A sum of squares for an Ising model with transverse fields on some sites on the complete graph of five sites

Each site has a spin ½ with Pauli matrices X, Y, Z, and a string is a product of these. Enclose the lowest eigenvalue E₀ of
  H = 2Z₁Z₂ + 2Z₁Z₃ + 2Z₁Z₄ + 2Z₁Z₅ + 2Z₂Z₃ + 2Z₂Z₄ + 2Z₂Z₅ + 2Z₃Z₄ + 2Z₃Z₅ + 2Z₄Z₅ − 2X₂ − 2X₃ − X₄

Bounds are rounded outwards (lower ones down, upper ones up). Unless stated otherwise, percentages come from the rounded numbers as printed.

Giving each term its own lowest eigenvalue, E₀ ≥ −25. The aim is to write the energy as a constant plus squares A†A, whose means cannot be negative. H is unchanged by the site permutations (1 5) and (2 3). Average the ground state over the group that these generate, and write ≃ between operators that then have equal means. Then H ≃ 8Z₁Z₂ + 4Z₁Z₄ + 2Z₁Z₅ + 2Z₂Z₃ + 4Z₂Z₄ − 4X₂ − X₄. In A†A, two strings with real coefficients leave a cross term only if they commute, and a relative factor i reverses that. Take
  A₁ = 6 + 3Z₁Z₂ + 3Z₂Z₃ + 3Z₂Z₄ + 3Z₂Z₅ − 4X₂ − iY₂Z₃ + iZ₁Y₃ + iY₃Z₄ − iZ₂Y₄ + iY₃Z₅
    A₁†A₁ = 93 + 36Z₁Z₂ + 28Z₂Z₃ + 36Z₂Z₄ + 36Z₂Z₅ − 54X₂ + 18Z₁Z₃ + 20Z₁Z₄ + 20Z₁Z₅ − 6Z₁X₂Z₃ + 18Z₃Z₄ + 18Z₃Z₅ + 6Z₁Z₂X₃ + 6Z₂X₃Z₄ + 6Z₂X₃Z₅ + 20Z₄Z₅ − 6X₂Z₃Z₄ − 6X₄ − 6X₂Z₃Z₅ + 8Y₂Y₄ − 2Z₁Z₂Y₃Y₄ − 2Z₂Y₃Y₄Z₅ ≃ 93 + 108Z₁Z₂ + 28Z₂Z₃ + 54Z₂Z₄ − 54X₂ + 40Z₁Z₄ + 20Z₁Z₅ − 6X₄ + 8Y₂Y₄ − 4Z₁Y₂Z₃Y₄
  A₂ = 4 + Z₁Z₄ + Z₄Z₅ − X₃ − 5X₄ + 4iZ₁Y₃ + iZ₂Y₃ + 4iY₃Z₄ + iZ₂Y₄ − iZ₃Y₄ + 5iY₃Z₅
    A₂†A₂ = 104 + 40Z₁Z₄ + 48Z₄Z₅ − 8X₃ − 40X₄ + 42Z₁Z₅ − 2Z₁X₃Z₄ + 2Z₁Z₂X₄ − 2Z₁Z₃X₄ − 2X₃Z₄Z₅ + 2Z₂X₄Z₅ − 2Z₃X₄Z₅ + 2X₃X₄ + 8Z₁Z₃ − 2Z₃Z₄ − 36Y₃Y₄ + 10Z₃Z₅ + 18Z₂Z₄ + 8Z₁Z₂ + 8Z₁Z₂Y₃Y₄ + 10Z₂Z₅ + 10Z₂Y₃Y₄Z₅ ≃ 104 + 88Z₁Z₄ − 8X₂ − 40X₄ + 42Z₁Z₅ − 4Z₁X₂Z₄ + 2X₂X₄ + 36Z₁Z₂ + 16Z₂Z₄ − 36Y₂Y₄ + 18Z₁Y₂Z₃Y₄
Let W = 5A₁†A₁ + A₂†A₂, and compare it with the energy term by term:
operator | coefficient in W | in 72H
Z₁Z₂ | 5·108 + 36 = 576 | 576
Z₁Z₄ | 5·40 + 88 = 288 | 288
Z₁Z₅ | 5·20 + 42 = 142 | 144
Z₂Z₃ | 5·28 = 140 | 144
Z₂Z₄ | 5·54 + 16 = 286 | 288
X₂ | 5·(−54) − 8 = −278 | −288
X₄ | 5·(−6) − 40 = −70 | −72
Y₂Y₄ | 5·8 − 36 = 4 | 0
Z₁Y₂Z₃Y₄ | 5·(−4) + 18 = −2 | 0
Z₁X₂Z₄ | −4 | 0
X₂X₄ | 2 | 0
1 | 5·93 + 104 = 569 | 0
So 72H ≃ W − 569 + 2Z₁Z₅ + 4Z₂Z₃ + 2Z₂Z₄ − 10X₂ − 2X₄ − 4Y₂Y₄ + 2Z₁Y₂Z₃Y₄ + 4Z₁X₂Z₄ − 2X₂X₄. As ⟨W⟩ ≥ 0 and no string's mean exceeds 1 in size, E₀ ≥ (−569 − 2 − 4 − 2 − 10 − 2 − 4 − 2 − 4 − 2)/72 = −601/72 ≥ −8.3473.

For an upper bound, start from the uniform mixture with X₂ = X₃ = X₄ = 1, Z₁Z₅ = −1. With c = cos θ and s = sin θ, U = exp(iθG/2) has U†PU = cP + i·sPG if P anticommutes with G. Apply U in turn for
  G = Z₂Y₄, c₁ = 4/5, s₁ = −3/5
  G = Z₃Y₄, c₂ = 12/13, s₂ = −5/13
Only products of the fixed strings have nonzero means in the starting state, so ⟨Z₁Z₂⟩ = ⟨Z₁Z₃⟩ = ⟨Z₁Z₄⟩ = ⟨Z₂Z₃⟩ = ⟨Z₂Z₅⟩ = ⟨Z₃Z₅⟩ = ⟨Z₄Z₅⟩ = 0, ⟨Z₁Z₅⟩ = −1, ⟨Z₂Z₄⟩ = s₁c₂ = −36/65, ⟨Z₃Z₄⟩ = c₁s₂ = −4/13, ⟨X₂⟩ = c₁ = 4/5, ⟨X₃⟩ = c₂ = 12/13, ⟨X₄⟩ = c₁c₂ = 48/65. This gives ⟨H⟩ = 2·(−1) + 2·(−36/65) + 2·(−4/13) − 2·(4/5) − 2·(12/13) − 48/65 = −514/65 ≤ −7.9076.

Hence −8.3473 ≤ E₀ ≤ −7.9076, a gap of 5.6% of the trial energy's depth below the spectrum's mean (at 0). Numerically (uncertified) E₀ ≈ −8.0376, so the lower bound has 70% of the slack. Of the unrounded lower bound's slack in the ground state, in shares rounded to add up, the squares in turn hold 22%, 13%, and the leftover terms 65%.